Completing the square for a well between two plateaus

(a) A particle on the line has H = −d²/dx² + V with V = −2 tanh⁴x − (1/4) tanh³x + 20 tanh²x (ħ²/2m = 1). E₀ is its lowest energy. Bound E₀ from below by factorizing H, and from above by a trial state.
(b) As in (a), with V = −2 tanh⁴x − tanh³x + 20 tanh²x.
(c) As in (a), with V = −2 tanh⁴x − 2 tanh³x + 20 tanh²x.

Bounds are rounded outwards (lower ones down, upper ones up). Gaps, and the percentages by which bounds miss, come from the rounded numbers as printed.

(a) Put t = tanh x ∈ (−1, 1), so that t′ = 1 − t² and V = −2t⁴ − t³/4 + 20t², which tends to 73/4 on the left and 71/4 on the right.

For real W(x), integrating ‖ψ′ + Wψ‖² by parts gives H = A†A + U, with A = d/dx + W and U = V + W′ − W². As A†A ≥ 0, E₀ ≥ inf U, and a number lies under U if the difference can be written with no negative term.

With W = at, U = −2t⁴ − t³/4 + (−a² − a + 20)t² + a, and inf U is largest near a = 3.74. For W = 93t/25,
  W′ = 93/25 − 93t²/25 and W² = 8649t²/625
  U = −2t⁴ − t³/4 + 1526t²/625 + 93/25
  U − 93/25 = −2t⁴ − t³/4 + 1526t²/625 = t²(1 − t)(2t + 9/4) + 479t²/2500 ≥ 0
so E₀ ≥ 93/25 = 3.72.

Upper bound. The mean energy of any trial state is at least E₀. Take ψ = φ = sech⁴x, so that ψ′/φ = −4t. Averaging over the normalized φ², (n + 8)⟨tⁿ⁺¹⟩ = n⟨tⁿ⁻¹⟩, so ⟨t²⟩ = 1/9, ⟨t³⟩ = 0 and ⟨t⁴⟩ = 1/33. Then
  kinetic = ⟨16t²⟩ = 16/9
  potential = ⟨−2t⁴ − t³/4 + 20t²⟩ = −2/33 + 20/9 = 214/99
and E₀ ≤ 16/9 + 214/99 = 130/33 < 3.9394.

So 3.7200 ≤ E₀ ≤ 3.9394, a gap of 5.6% of the zero-point energy. Numerically (uncertified) E₀ ≈ 3.93775. On the same scale the lower bound misses it by 5.5%, and the upper by 0.042%. In the numerical state, ⟨A†A⟩ makes up 2% of E₀ − 93/25 and ⟨U − 93/25⟩ the other 98%.

(b) Put t = tanh x ∈ (−1, 1), so that t′ = 1 − t² and V = −2t⁴ − t³ + 20t², which tends to 19 on the left and 17 on the right.

With W = at, U = −2t⁴ − t³ + (−a² − a + 20)t² + a, and inf U is largest near a = 3.65. For W = 29t/8,
  W′ = 29/8 − 29t²/8 and W² = 841t²/64
  U = −2t⁴ − t³ + 207t²/64 + 29/8
  U − 29/8 = −2t⁴ − t³ + 207t²/64 = t²(1 − t)(2t + 3) + 15t²/64 ≥ 0
so E₀ ≥ 29/8 = 3.625.

With W = bt³ + at, U = −b²t⁶ − (2ab + 3b + 2)t⁴ − t³ + (−a² − a + 3b + 20)t² + a, and inf U is largest near a = 3.88 and b = −0.277. For W = 31t/8 − 5t³/16,
  W′ = 15t⁴/16 − 77t²/16 + 31/8 and W² = 25t⁶/256 − 155t⁴/64 + 961t²/64
  U = −25t⁶/256 + 87t⁴/64 − t³ + 11t²/64 + 31/8
  U − 1549/400 = (t − 2/5)²[(1/12)(t + 3/8)² + t²(1 − t)(25t/256 + 45/256) + 809t²/768] + (1/6400)(t − 2)² ≥ 0
so E₀ ≥ 1549/400 = 3.8725.

Upper bound. Take ψ = φ = e^(x/20) (sech x)^(39/10), so that ψ′/φ = 1/20 − 39t/10. Averaging over the normalized φ², (n + 39/5)⟨tⁿ⁺¹⟩ = n⟨tⁿ⁻¹⟩ + (1/10)⟨tⁿ⟩, so ⟨t⟩ = 1/78, ⟨t²⟩ = 71/624, ⟨t³⟩ = 11/2912 and ⟨t⁴⟩ = 3317/104832. Then
  kinetic = ⟨1521t²/100 − 39t/100 + 1/400⟩ = 2769/1600 − 1/200 + 1/400 = 553/320
  potential = ⟨−2t⁴ − t³ + 20t²⟩ = −3317/52416 − 11/2912 + 355/156 = 8905/4032
and E₀ ≤ 553/320 + 8905/4032 = 19841/5040 < 3.93671.

So 3.87250 ≤ E₀ ≤ 3.93671, a gap of 1.6% of the zero-point energy. Numerically (uncertified) E₀ ≈ 3.936187. On the same scale the lower bounds 3.62500 and 3.87250 miss it by 7.9% and 1.6%, and the upper by 0.013%. In the numerical state, and for the last W, ⟨A†A⟩ makes up 4% of E₀ − 1549/400 and ⟨U − 1549/400⟩ the other 96%.

(c) Put t = tanh x ∈ (−1, 1), so that t′ = 1 − t² and V = −2t⁴ − 2t³ + 20t², which tends to 20 on the left and 16 on the right.

With W = at, U = −2t⁴ − 2t³ + (−a² − a + 20)t² + a, and inf U is largest near a = 3.53. For W = 7t/2,
  W′ = 7/2 − 7t²/2 and W² = 49t²/4
  U = −2t⁴ − 2t³ + 17t²/4 + 7/2
  U − 7/2 = −2t⁴ − 2t³ + 17t²/4 = t²(1 − t)(2t + 4) + t²/4 ≥ 0
so E₀ ≥ 7/2 = 3.5.

With W = bt³ + at, U = −b²t⁶ − (2ab + 3b + 2)t⁴ − 2t³ + (−a² − a + 3b + 20)t² + a, and inf U is largest near a = 3.81 and b = −0.371. For W = 19t/5 − 2t³/5,
  W′ = 6t⁴/5 − 5t² + 19/5 and W² = 4t⁶/25 − 76t⁴/25 + 361t²/25
  U = −4t⁶/25 + 56t⁴/25 − 2t³ + 14t²/25 + 19/5
  U − 19/5 = −4t⁶/25 + 56t⁴/25 − 2t³ + 14t²/25 = (25/14)t²(t − 14/25)² + (4/25)t⁴(t + 1)(1 − t) + 103t⁴/350 ≥ 0
so E₀ ≥ 19/5 = 3.8.

Upper bound. Take ψ = φ = e^(x/20) (sech x)^(39/10), so that ψ′/φ = 1/20 − 39t/10. Averaging over the normalized φ², (n + 39/5)⟨tⁿ⁺¹⟩ = n⟨tⁿ⁻¹⟩ + (1/10)⟨tⁿ⟩, so ⟨t⟩ = 1/78, ⟨t²⟩ = 71/624, ⟨t³⟩ = 11/2912 and ⟨t⁴⟩ = 3317/104832. Then
  kinetic = ⟨1521t²/100 − 39t/100 + 1/400⟩ = 2769/1600 − 1/200 + 1/400 = 553/320
  potential = ⟨−2t⁴ − 2t³ + 20t²⟩ = −3317/52416 − 11/1456 + 355/156 = 115567/52416
and E₀ ≤ 553/320 + 115567/52416 < 3.933.

So 3.800 ≤ E₀ ≤ 3.933, a gap of 3.4% of the zero-point energy. Numerically (uncertified) E₀ ≈ 3.9311. On the same scale the lower bounds 3.500 and 3.800 miss it by 11% and 3.3%, and the upper by 0.048%. In the numerical state, and for the last W, ⟨A†A⟩ makes up 8% of E₀ − 19/5 and ⟨U − 19/5⟩ the other 92%.